Handy–Bessis bounds for the potential 1/r + 0.1r² (five dimensions, ℓ = 2)

A particle in five dimensions has H = p² + V(r), with V = 1/r + 0.1r² and ħ = 2m = 1. Its angular momentum is ℓ = 2. Bound the lowest level of this sector, E₀.

Bounds, including derived ones, are rounded outwards (lower ones down, upper ones up). Widths and widening factors come from the printed numbers, and keep two significant digits.

The reduced radial function u obeys −u″ + Uu = Eu, with U = 12r⁻² + r⁻¹ + 0.1r², and vanishes at the origin like r⁴. The lowest state has no node, so μₜ = ∫rᵗ Gu dr, with G = r⁴, are the moments of a positive measure. For a test function Gh, (H − E)Gh = GR with
  R = −h″ − 8r⁻¹h′ + (0.1r² + r⁻¹ − E)h.
At E = E₀, ∫GRu dr = 0. Taking h = rᵗ gives
  0.1μₜ₊₂ − Eμₜ + μₜ₋₁ − t(t + 7)μₜ₋₂ = 0
With μ₀ = 1, in terms of E, μ₁ and μ₋₁,
  μ₂ = 10E − 10μ₋₁
  μ₃ = −10 + 10Eμ₁ + 80μ₋₁
  μ₄ = 180 + 100E² − 10μ₁ − 100Eμ₋₁
  μ₅ = −200E + 300μ₁ + 100E²μ₁ + 100μ₋₁ + 800Eμ₋₁

Their Hankel matrix must be positive, also when weighted by r⁻¹. For instance,
  μ₂ − μ₁² = 10E − 10μ₋₁ − μ₁² ≥ 0
  μ₁μ₃ − μ₂² = −100E² − 10μ₁ + 200Eμ₋₁ + 10Eμ₁² + 80μ₁μ₋₁ − 100μ₋₁² ≥ 0
Where that fails, some h has R > 0, which the integral above forbids at E₀. At E = 3,
  h = r⁴ − 28r³ + 296r² − 1400r + 2506
  h′ = 4r³ − 84r² + 592r − 1400
  h″ = 12r² − 168r + 592
  R = 0.1r⁶ − 2.8r⁵ + 26.6r⁴ − 55r³ − 709.4r² + 5336r − 14246 + 13706r⁻¹
R is positive for r > 0, with minimum 0.78 at r ≈ 5.54. As h > 0 too, the local energy E + R/h exceeds E, and E₀ > 3 (Barta).
At E = 3.26,
  h = r⁶ − 35r⁵ + 490r⁴ − 3410r³ + 11590r² − 13870r − 7016
  h′ = 6r⁵ − 175r⁴ + 1960r³ − 10230r² + 23180r − 13870
  h″ = 30r⁴ − 700r³ + 5880r² − 20460r + 23180
  R = 0.1r⁸ − 3.5r⁷ + 45.74r⁶ − 225.9r⁵ − 551.4r⁴ + 12319.6r³ − 63455r² + 159106.2r − 199617.84 + 103944r⁻¹
R is positive for r > 0, with minimum 4.6 at r ≈ 6.40. Here h changes sign at r ≈ 6.15. Kept only where h < 0, so that hR < 0, the test function is a trial state of energy below E, so E₀ < 3.26.
The table has the best bounds found as more moments are used, each with an exactly checked h. Diagonalization guides the search for E. The interval's width is relative to the first excitation energy in this sector, E₁ − E₀ ≈ 1.25.

moments up to | matrix size | E₀ | width | seconds
r² | 2 | ≥ 0.86 | — | 0.02
r⁴ | 3 | ≥ 2.50 | — | 0.02
r⁶ | 4 | [3.02, 4.90] | 1.5 | 0.03
r⁸ | 5 | [3.03, 3.23] | 0.16 | 0.03
r¹⁰ | 6 | [3.101, 3.146] | 0.036 | 0.04
r¹² | 7 | [3.1304, 3.140] | 0.0077 | 0.04
r¹⁴ | 8 | [3.1307, 3.1329] | 0.0018 | 0.06
r¹⁶ | 9 | [3.13180, 3.13214] | 2.7×10⁻⁴ | 0.06
r²⁰ | 11 | [3.132026, 3.132041] | 1.2×10⁻⁵ | 0.09
r²⁴ | 13 | [3.13203500, 3.13203538] | 3.0×10⁻⁷ | 0.2

With moments up to r¹⁰: leaving out the matrix weighted by r⁻¹ widens the interval to [1.64, 6.57], by a factor of 110. Any positive factor may multiply both the measure and the test function, which changes the recursion. With moments up to r¹⁰, and factors scaled to the diagonalized state's size:

factor | E₀ | width
exp(−0.5r) | [3.1271, 3.142] | 0.012
exp(−r) | [3.1282, 3.1352] | 0.0056
exp(−3r) | [3.120, 3.144] | 0.019
exp(−0.06r²) | [3.13176, 3.1334] | 0.0013
exp(−0.15r²) | [3.13203499, 3.13203511] | 9.6×10⁻⁸
exp(−0.4r²) | ≤ 3.22 | —

With the factor exp(−0.15r²),
  R = −h″ + (0.6r − 8r⁻¹)h′ + (0.01r² + 2.7 + r⁻¹ − E)h
  0.01μₜ₊₂ + [0.3(2t + 9) − E]μₜ + μₜ₋₁ − t(t + 7)μₜ₋₂ = 0
At E = 3.1,
  h = r² + 10000
  h′ = 2r
  h″ = 2
  R = 0.01r⁴ + 100.8r² + r − 4018 + 10000r⁻¹
R is positive for r > 0, with minimum 70 at r ≈ 3.67. Also h > 0, so E₀ > 3.1.
At E = 3.135,
  h = r² − 7.5r − 59
  h′ = 2r − 7.5
  h″ = 2
  R = 0.01r⁴ − 0.075r³ + 0.175r² − 0.2375r + 0.165 + r⁻¹
R is positive for r > 0, with minimum 0.021 at r ≈ 3.87. Here h changes sign at r ≈ 12.3, so E₀ < 3.135.

moments up to | E₀ with this factor | width | seconds
r² | ≥ 3.107 | — | 0.02
r⁴ | [3.107, 3.1344] | 0.022 | 0.03
r⁶ | [3.132026, 3.13231] | 2.3×10⁻⁴ | 0.03
r⁸ | [3.1320300, 3.1320370] | 5.6×10⁻⁶ | 0.03
r¹⁰ | [3.13203499, 3.13203511] | 9.6×10⁻⁸ | 0.05

Together, these bounds put E₀ in [3.13203500, 3.13203511].

Let E* be the lowest level for ℓ = 3. With test functions r⁵ exp(−0.15r²) h,
  R = −h″ + (0.6r − 10r⁻¹)h′ + (0.01r² + 3.3 + r⁻¹ − E)h
  0.01μₜ₊₂ + [0.3(2t + 11) − E]μₜ + μₜ₋₁ − t(t + 9)μₜ₋₂ = 0
  μ₂ = −330 + 100E − 100μ₋₁
  μ₃ = −100 − 390μ₁ + 100Eμ₁ + 1000μ₋₁
  μ₄ = 150700 − 78000E + 10000E² − 100μ₁ + 45000μ₋₁ − 10000Eμ₋₁
At E = 3.7,
  h = r² + 6000
  h′ = 2r
  h″ = 2
  R = 0.01r⁴ + 60.8r² + r − 2422 + 6000r⁻¹
R is positive for r > 0, with minimum 37 at r ≈ 3.66. Also h > 0, so E* > 3.7.
At E = 3.738,
  h = r² − 6.8r − 66
  h′ = 2r − 6.8
  h″ = 2
  R = 0.01r⁴ − 0.068r³ + 0.102r² − 0.1016r + 0.108 + 2r⁻¹
R is positive for r > 0, with minimum 0.030 at r ≈ 4.19. Here h changes sign at r ≈ 12.2, so E* < 3.738.
Moments up to r¹⁰ put E* in [3.73374756, 3.73374763], and E* − E₀ in [0.60171245, 0.60171263].